Three electrons on a sphere around a monopole

Three electrons move on a continuous sphere of radius R = 0.5 bohr, pierced evenly by five flux quanta (all Landau levels, no Zeeman term). In units of R and ħ²/mR², and with kinetic momenta π, H = Σ½πᵢ² + ΣV over three pairs, with V = 0.5/r along the chord r. E is the lowest level with S = 1/2, L = 1/2.

Bounds are rounded outwards (lower ones down, upper ones up). Gaps come from the printed numbers.

Shells l = 5/2, 7/2, 9/2, 11/2, … have energies 1.25, 4.75, 9.25, 14.75, … This symmetry first occurs in the configuration (5/2)³, and has 1, 2, 2, 2, 1, 4, 1, … multiplets at kinetic energies 3.75, 7.25, 10.75, 11.75, 14.25, 15.25, 17.25, … So r ≤ 2 gives E ≥ 3.75 + 3 × 0.25 = 4.5.

In Legendre polynomials 1/r = ΣPₖ and r = 4/3 − (4/5)P₁ − (4/21)P₂ − (4/45)P₃ − (4/77)P₄ − … By exchange symmetry and angular momentum J, that state and the first of some other symmetries have these numbers of pairs.
pair | J | ⟨1/r⟩ = ⟨P₀⟩ + ⟨P₁⟩ + … | ⟨r⟩ | S = 1/2, L = 1/2 | S = 3/2, L = 3/2 | S = 1/2, L = 3/2 | S = 3/2, L = 5/2
(5/2)², antisymmetric | 0 | 1 − 5/7 + 5/14 − 5/42 + 1/42 + … = 6/11 | 24/13 | 0 | 0 | 0 | 2/3
(5/2)², antisymmetric | 2 | 1 − 23/49 + 1/28 + 29/588 − 1/84 + … = 325/539 | 1700/1001 | 3/2 | 15/7 | 3/7 | 5/6
(5/2)², antisymmetric | 4 | 1 + 5/49 − 5/28 − 95/1764 − 1/252 + … = 4199/4851 | 1292/1001 | 0 | 6/7 | 15/14 | 3/2
(5/2)², symmetric | 1 | 1 − 31/49 + 23/98 − 11/294 − 1/294 + … = 130/231 | 1800/1001 | 0 | 0 | 6/5 | 0
(5/2)², symmetric | 3 | 1 − 11/49 − 29/196 + 79/1764 + 19/1764 + … = 1105/1617 | 1.5366 | 3/2 | 0 | 3/10 | 0
For S = 1/2, L = 1/2, first order is 3.75 + 0.5 × (0.9045 + 1.0250), so E ≤ 4.715. Bazley's V ≥ Π(ΠV⁻¹Π)⁻¹Π, with Π projecting on this configuration, puts 1/⟨r⟩ for ⟨1/r⟩, giving 3.75 + 0.5 × (0.8832 + 0.9762) ≈ 4.680. The untouched levels start at 7.25, so E ≥ 4.679.

Projecting V + c on all products under a kinetic cut leaves the others above cut − 3c. For example 1/(V + 10.8) ≈ 0.0887 − 0.00344P₁ − 0.00311P₂ − 0.00285P₃ − … Against Rayleigh–Ritz there, relative to the Coulomb shift 0.964:
cut | multiplets | c | lower | upper | gap | time
11.75 | 5 | 2.3 | 4.71282 | 4.71381 | 0.10% | 40 ms
17.25 | 12 | 4.1 | 4.71334 | 4.71364 | 0.031% | 90 ms
25.25 | 25 | 6.8 | 4.71349 | 4.71360 | 0.011% | 0.30 s
37.25 | 52 | 10.8 | 4.713551 | 4.713579 | 0.0029% | 2.3 s
At the last cut c = 0 would give 4.713228. Altogether 4.713551 ≤ E ≤ 4.713579. In the trial state's main configurations, the projected (and trial) state has weight 1.000 (1.000) in (5/2)³, and its pairs average P₁ ≈ −0.350 (−0.350), P₂ ≈ −0.057 (−0.057) and P₃ ≈ 0.050 (0.050).

The same method encloses those other symmetries' lowest levels.
symmetry | first in | first order | lowest level | against E
S = 3/2, L = 3/2 | (5/2)³ | 3.75 + 0.5 × (1.2921 + 0.7419) ≈ 4.767 | [4.76256, 4.76276] | 0.048981 to 0.049209 above
S = 1/2, L = 3/2 | (5/2)³ | 3.75 + 0.5 × (0.2584 + 0.9274 + 0.6753 + 0.2050) ≈ 4.783 | [4.77792, 4.77843] | 0.064341 to 0.064879 above
S = 3/2, L = 5/2 | (5/2)³ | 3.75 + 0.5 × (0.3636 + 0.5025 + 1.2984) ≈ 4.832 | [4.82559, 4.82593] | 0.112011 to 0.112379 above